Bounds from closed walks for the Hubbard model on the rectangular lattice at n = 1

Spin-½ electrons move on an infinite two-dimensional lattice. The bond vectors, in the lattice basis, are of two types:
  α (chains): (1,0), with t = 1
  β (between chains): (0,1), with t = 0.5
Each site has four bonds.

  H = −Σ_bonds t T_ij + Σ_sites U d_i,

with T_ij = Σ_σ (c†_iσ c_jσ + h.c.), n_i = n_i↑ + n_i↓ and d_i = n_i↑ n_i↓. Here U = 4. There is n = 1 electron per site, and e is the ground-state energy per site. What do closed walks prove about e and ⟨d⟩?

Bounds are rounded outwards (lower ones down, upper ones up). Gaps come from the printed bounds, as does the percentage after “at least”, which is rounded down.

The Langer–Mattis bound. The lattice is bipartite, so averaging over particle–hole conjugation makes every ⟨n_iσ⟩ = ½. Then b_iσ = (2n_i,−σ − 1)c_iσ has {b, b†} = 1 and ⟨{c, b†}⟩ = 0, so c and b obey Pauli's principle as two orbitals would. Since d = (c†b + b†c)/4 + n_σ/2, H is quadratic in them apart from U/4 per site, and a level ε of the hopping matrix gives the block [[ε, 0.5], [0.5, 0]] for each spin. Filling the negative levels gives
  e ≥ 1 − avg √(ε² + 1),
where avg is the mean over that matrix's spectrum. The Fermi sea in a staggered magnetic field ±Δ has ⟨d_i⟩ = ¼ − m_i², m_i being its staggered shift of ⟨n_i↑⟩. With |U|m² ≥ 2Δm − Δ²/|U|,
  e ≤ 1 + Δ²/4 − avg √(ε² + Δ²).

The band is ε = −2 cos k₁ − cos k₂. Let w count the walks of j steps to each site, weighted by the product of their t. Then Σw², averaged over the start, is M_2j = avg ε^2j.
  From the origin, by j:
    1: 1 on (−1,0), (1,0); 0.5 on (0,−1), (0,1). Σw² = 2.5.
    2: 2.5 on (0,0); 1 on (−2,0), (−1,−1), (−1,1), (1,−1), (1,1), (2,0); 0.25 on (0,−2), (0,2). Σw² = 12.375.
    3: 4.5 on (−1,0), (1,0); 3.375 on (0,−1), (0,1); 1.5 on (−2,−1), (−2,1), (2,−1), (2,1); 1 on (−3,0), (3,0); 0.75 on (−1,−2), (−1,2), (1,−2), (1,2); 0.125 on (0,−3), (0,3). Σw² = 76.5625.
    4: 12.375 on (0,0); 7.5 on 4 sites; 7 on (−2,0), (2,0); 3.25 on (0,−2), (0,2); 2 on 4 sites; 1.5 on 4 sites; 1 on (−4,0), (4,0); 0.5 on 4 sites; 0.0625 on (0,−4), (0,4). Σw² = 67235/128.
    5: 26.875 on (−1,0), (1,0); 22.8125 on (0,−1), (0,1); 13.75 on 4 sites; 10 on (−3,0), (3,0); 8.75 on 4 sites; 2.65625 on (0,−3), (0,3); 2.5 on 8 sites; 1.25 on 4 sites; 1 on (−5,0), (5,0); 0.3125 on 4 sites; 0.03125 on (0,−5), (0,5). Σw² ≈ 3820.6.
Carried on to j = 6, this gives M_2 = 2.5, M_4 = 12.375, M_6 = 76.5625, M_8 = 67235/128, M_10 ≈ 3820.6 and M_12 ≈ 28854. Numbers marked ≈ are rounded from exact fractions, which the later steps use.

In x = ε², the square root has negative even derivatives and positive odd ones. So Gauss's quadrature overestimates its mean, and Radau's, with an extra node at x = 0, underestimates it.
  One Gauss node, at M_2: e ≥ 1 − √(2.5 + 1) ≥ −0.8709.
  One Radau node, at M_4/M_2 = 4.95 with weight M_2²/M_4 = 50/99, and Δ = 1.6: 1 + 0.64 − (49/99) × 1.6 − (50/99)√(4.95 + 2.56) gives e ≤ −0.5359.
More nodes are zeros of the orthogonal polynomials P_(j+1) = εP_j − a_j P_(j−1), with a_j = 2.5, 2.45, 2449/980, ≈2.1085, ≈2.4084, ≈2.2143. An equation with ≈ has rounded coefficients, and the nodes solve the exact one. Each sum is of weight × square root, and its bound is certified from unrounded values.
  Gauss, to M_6: 392x² − 2920x + 2449 = 0 at 0.96326 and 6.48572; 0.72173 × 1.40116 + 0.27827 × 2.73600 ≈ 1.77261, so e ≥ −0.7727.
  Radau, to M_8, Δ = 1.5: 39184x² − 374500x + 653765 = 0 at 2.29845 and 7.25902; 0.30962 × 1.50000 + 0.50629 × 2.13271 + 0.18409 × 3.08367 ≈ 2.11187, so e ≤ −0.5493.
  Gauss, to M_10: x³ − 11.966x² + 34.624x − 15.046 ≈ 0 at 0.52595, 3.69257 and 7.74731; 0.54151 × 1.23529 + 0.32971 × 2.16623 + 0.12878 × 2.95759 ≈ 1.76403, so e ≥ −0.7641.
  Radau, to M_12, Δ = 1.5: x³ − 14.18x² + 55.788x − 51.991 ≈ 0 at 1.352644, 4.770698 and 8.056823; 0.220015 × 1.500000 + 0.448881 × 1.898063 + 0.235786 × 2.649660 + 0.095318 × 3.210424 ≈ 2.112791, so e ≤ −0.5502.
Walks of 16 steps give −0.7628 ≤ e ≤ −0.5503, and of 24 or 32 steps give −0.7625 ≤ e ≤ −0.5503, in <0.1 s. By Radau's rule the lower formula is at most −0.7624.

Anderson's bound instead spreads one cell of H − μN over equivalent terms of an operator h on the sites 01 02 10 11 12 21, numbered from 1, and takes its lowest level over all particle numbers. Sites are named by position, so 10 is the site at (1,0). The best weights, at μ = 2, round to
  h = −0.5 T_14 − 0.02 T_25 − 0.48 T_46 − 0.04 T_12 − 0.22 T_34 − 0.24 T_45 + 0.34 d_1 + 0.07 d_2 − 0.01 d_3 + 3.36 d_4 − 0.01 d_5 + 0.25 d_6 − 0.17 n_1 − 0.03 n_2 + 0.01 n_3 − 1.68 n_4 − 0.13 n_6.
With 0, 1, 2, … electrons the lowest levels are about 0.00, −1.99, −2.70, −2.81, −2.856, −2.865, −2.867, −2.862, −2.856, −2.80, −2.70, −1.99, 0.00. The proved minimum gives e ≥ −2.8669 + 2 = −0.8669. A separate certificate, not shown, has less rounded coefficients, and its own minimum over all particle numbers gives −0.8607.
Below, U varies, and the best bounds' gap is relative to |upper bound|.
U | Langer–Mattis | cluster | upper bound | gap
1 | −1.1458 | −1.3508 | −1.0994 | 4.2%
2 | −0.9870 | −1.1584 | −0.8653 | 14%
4 | −0.7625 | −0.8607 | −0.5503 | 39%
8 | −0.5079 | −0.5064 | −0.3013 | 68%
16 | −0.2921 | −0.2472 | −0.1546 | 60%
The cluster is better at U = 8 and 16. At large U the two formulas tend to −5/|U| and −2.5/|U|.

At U = 4, a matrix-product state of bond dimension 120 on independent strips improves the upper bound to −0.6020, so at least 24% of the gap between the two 32-step bounds lies on the upper side. Thus −0.7625 ≤ e ≤ −0.6020. The lower bound comes from walks of 32 steps, by a separate certificate that is not shown. Since e is concave in U with slope ⟨d⟩, the chord to U = 16 gives ⟨d⟩ ≥ (−0.2472 + 0.6020)/12 ≥ 0.029, and that to U = 1 gives ⟨d⟩ ≤ (−0.6020 + 1.1458)/3 ≤ 0.182. Uncertified, the lower formula's slope is 0.090, and the best trial state has 0.101.